Contact wells on a line

(a) A particle on the line has H = −d²/dx² − Σgᵢδ(x − xᵢ) (ħ²/2m = 1), with g = (3/2, 1) at the points 0, 1. Enclose the lowest energy E₀.
(b) As in (a), with g = (3/2, 3).

Bounds are rounded outwards (lower ones down, upper ones up). Gaps and percentages come from the rounded numbers as printed.

(a) At fixed values v on the wells, the least ∫(ψ′² + κ²ψ²) is κv·Mv. A stretch of length L adds coth κL to M's diagonal at both ends and −1/sinh κL between them, and a half-line adds 1. So E₀ ≥ −κ² exactly when κM − diag g ≥ 0, and as no off-diagonal entry is positive it is enough that κ(Mv)ᵢ ≥ gᵢvᵢ for one positive v. Rational e^κ makes M rational.

κ = ln 3 gives (coth, 1/sinh) = (5/4, 3/4) for L = 1. With v = (1, 1),
  (3/2) ln 3 ≥ 3/2, as (Mv)₁ = 9/4 − 3/4 = 3/2
  (3/2) ln 3 ≥ 1, as (Mv)₂ = −3/4 + 9/4 = 3/2
so E₀ ≥ −ln²3 > −1.207.

κ = ln(5/2) gives (coth, 1/sinh) = (29/21, 20/21) for L = 1. With v = (4, 3),
  (20/3) ln(5/2) ≥ 6, as (Mv)₁ = 200/21 − 20/7 = 20/3
  (10/3) ln(5/2) ≥ 3, as (Mv)₂ = −80/21 + 50/7 = 10/3
so E₀ ≥ −ln²(5/2) > −0.840.

κ = ln(7/3) gives (coth, 1/sinh) = (29/20, 21/20) for L = 1. Then v = (1, 1) has Mv = (7/5, 7/5), and κv·Mv = (7/5 + 7/5) ln(7/3) < 3/2 + 1 = Σgv². So E₀ ≤ −ln²(7/3) < −0.717.

So −0.840 ≤ E₀ ≤ −0.717, a gap of 15% of |E₀|. Numerically (uncertified) E₀ ≈ −0.8153. On the same scale the lower bounds −1.207 and −0.840 miss it by 48% and 3.0%, and the upper by 12%.

(b) κ = ln 6 gives (coth, 1/sinh) = (37/35, 12/35) for L = 1. With v = (1, 1),
  (12/7) ln 6 ≥ 3/2, as (Mv)₁ = 72/35 − 12/35 = 12/7
  (12/7) ln 6 ≥ 3, as (Mv)₂ = −12/35 + 72/35 = 12/7
so E₀ ≥ −ln²6 > −3.22.

κ = ln 5 gives (coth, 1/sinh) = (13/12, 5/12) for L = 1. With v = (1, 2),
  (5/4) ln 5 ≥ 3/2, as (Mv)₁ = 25/12 − 5/6 = 5/4
  (15/4) ln 5 ≥ 6, as (Mv)₂ = −5/12 + 25/6 = 15/4
so E₀ ≥ −ln²5 > −2.60.

κ = ln(9/2) gives (coth, 1/sinh) = (85/77, 36/77) for L = 1. Then v = (1, 2) has Mv = (90/77, 288/77), and κv·Mv = (90/77 + 576/77) ln(9/2) < 3/2 + 12 = Σgv². So E₀ ≤ −ln²(9/2) < −2.26.

So −2.60 ≤ E₀ ≤ −2.26, a gap of 14% of |E₀|. Numerically (uncertified) E₀ ≈ −2.437. On the same scale the lower bounds −3.22 and −2.60 miss it by 32% and 6.7%, and the upper by 7.3%.